Magnetization steps of spins 1 on a polyhedron of 24 triangles and 2 quadrilaterals

All 16 sites have spin s = 1. H = Σ J Sᵢ·Sⱼ over 40 bonds:
J = 1 on the path 1–2–…–16, 1–3, 1–5, 1–6, 2–6, 2–12, 3–5, 3–12, 3–13, 4–8, 4–16, 5–7, 5–8, 6–11, 6–12, 7–10, 8–10, 8–16, 9–15, 9–16, 10–14, 10–15, 11–14, 12–14, 13–16, 14–16
Bound the lowest energy E(S) of each total spin. With M the total Sᶻ, which M are provably the ground state's in H − hM?

Bounds on E(S) are rounded outwards (lower ones down, upper ones up), and the largest ε is rounded up. Gaps, steps and percentages come from the printed numbers.

The polarized state has E(16) = 40×1 = 40. A magnon Σ uᵢS⁻ᵢ lowers this by ε if εuᵢ = Σⱼ J sⱼ(uᵢ − uⱼ). Here Σⱼ J sⱼ is 4 on {1,2,4,7,9,11,13,15} and 6 on {3,5,6,8,10,12,14,16}, which leads to ε(ε − 4)(ε − 6)²(ε − 8)(ε² − 10ε + 12)(ε² − 10ε + 20)(ε² − 10ε + 22)(ε² − 12ε + 34)(ε³ − 14ε² + 60ε − 76) = 0. The largest ε is the top root of ε² − 10ε + 12, just under 8.6056. With each spin split into 2s spins 1/2, magnons are bosons whose hard cores and SᶻSᶻ repulsion (J > 0) only raise the energy, so E(16 − k) ≥ 40 − 8.6056k, and ε is the saturation field.

For S = 8, split H − 6M into solvable pieces and their symmetry images, whose minima add up to a lower bound. S(A) sums the spins on the sites A, and a ⊗ b → c gives the sizes of two spins and of their sum. M′ is a piece's own M:
  (2/3) S₁·S₂ − (4/3)M′ is least at 1 ⊗ 1 → 1: (2/3)×(−1) − (4/3)×1 = −2; likewise S₉·S₁₅
  (1/18) S₃·S(1,2,4) − (1/6)M′ is least at 1 ⊗ 3 → 2: (1/18)×(−4) − (1/6)×2 = −5/9 [8 images]
  (2/9) S₃·S(1,4,13) − (2/3)M′ is least at 1 ⊗ 3 → 2: (2/9)×(−4) − (2/3)×2 = −20/9 [8 images]
  (1/12) S(1,2,3)² − (1/3)M′ is least at spin 1: (1/12)×2 − (1/3)×1 = −1/6; likewise S(1,2,6)², S(9,10,15)² and S(9,15,16)²
  (1/4) S(1,3,5)² − M′ is least at spin 1: (1/4)×2 − 1×1 = −1/2 [8 images]
  (1/4) S(3,4,5)² − M′ is least at spin 1: (1/4)×2 − 1×1 = −1/2 [8 images]
  (1/4) S(4,5,8)² − M′ is least at spin 1: (1/4)×2 − 1×1 = −1/2; likewise S(5,7,8)², S(11,12,14)² and S(12,13,14)²
Bonds in several pieces get their full J: 2/3 + 2×1/6 = 1 on 1–2; 1/2 + 2/9 + 1/6 + 2×1/18 = 1 on 1–3; 2×1/2 = 1 on 1–5, 3–5, 4–5, 5–8; 1/2 + 2×2/9 + 1/18 = 1 on 3–4 (and bonds equivalent by symmetry). The pieces' fields total 4/3 + 2×1 + 2×2/3 + 2×1/3 + 4×1/6 = 6 on 1, 2, 9, 15; 4×1 + 2×2/3 + 1/3 + 2×1/6 = 6 on 3, 6, 10, 16; 3×1 + 4×2/3 + 2×1/6 = 6 on 4, 7, 11, 13; 6×1 = 6 on 5, 8, 12, 14. Subtract the squares' s(s+1) terms, 32. The sum is −2×2 − 8×5/9 − 8×20/9 − 4×1/6 − 8×1/2 − 8×1/2 − 4×1/2 − 32 = −620/9, so at M = S, E(S) ≥ −620/9 + 6S.

A moment bound minimizes ⟨H⟩ requiring only ⟨O†O⟩ ≥ 0 for spin polynomials O of a given degree, and that S² acts as S(S+1) in the moments used. From degree 2 it also uses two facts about a sector's lowest state: ⟨[H, Sᵢ·Sⱼ×Sₖ]⟩ = 0, and ⟨[O, [H, O]]⟩ ≥ 0 for O = Σ c Sᵢ·Sⱼ. At S = 8 the sizes are 26 (<0.1 s) and 1084 (4 s) moments. Certified bounds on E(S), with the pieces retuned for each S:
S | multiplets | magnons ≥ | pieces ≥ | degree 1 ≥ | degree 2 ≥ | trial ≤
15 | 15 | 31.394 | 31.045 | 9.077 | 31.140 | 31.395
14 | 120 | 22.788 | 22.090 | 1.518 | 22.921 | 23.267
13 | 664 | 14.183 | 13.350 | −5.488 | 15.319 | 15.774
12 | 2820 | 5.577 | 4.700 | −11.930 | 8.322 | 8.837
11 | 9708 | −3.028 | −2.488 | −17.771 | 1.908 | 2.492
10 | 28,000 | −11.634 | −8.889 | −22.935 | −3.941 | −3.339
9 | 69,120 | −20.240 | −14.889 | −27.340 | −9.234 | −8.604
8 | 148,122 | −28.845 | −20.889 | −30.950 | −13.946 | −13.426
7 | 278,070 | −37.451 | −25.834 | −33.780 | −17.868 | −17.253
6 | 459,576 | −46.056 | −29.813 | −35.852 | −20.970 | −20.270
5 | 669,240 | −54.662 | −33.685 | −37.306 | −23.338 | −22.459
4 | 854,880 | −63.268 | −36.929 | −38.249 | −25.062 | −24.016
3 | 945,504 | −71.873 | −39.000 | −38.679 | −26.216 | −24.944
2 | 877,320 | −80.479 | −40.000 | −38.589 | −26.831 | −25.604
1 | 625,992 | −89.084 | −41.000 | −37.958 | −26.926 | −25.698
0 | 227,475 | −97.690 | −42.000 | −36.476 | −26.515 | −25.349

Relative to the spectrum's width, about 40 + 25.698 = 65.698, the worst gaps to the trial energies are 110% for magnons (at S = 0), 25% for pieces (at S = 0), 34% for degree 1 (at S = 15) and 1.9% for degree 2 (at S = 3).

M = S is lowest wherever its trial energy − hS is below the lower bound − hS′ of every other spin S′. That proves these steps below saturation:
  M = 14 between h = 23.267 − 15.319 = 7.948 and 31.394 − 23.267 = 8.127
  M = 15 between h = 31.395 − 22.921 = 8.474 and 40 − 31.395 = 8.605
The widest of these, at 7/8 of the full M, spans 2.1% of the saturation field. The table leaves M = 0, 1, 2, 3, 4, 5, 6, 7, 8, 9, 10, 11, 12 and 13 undecided.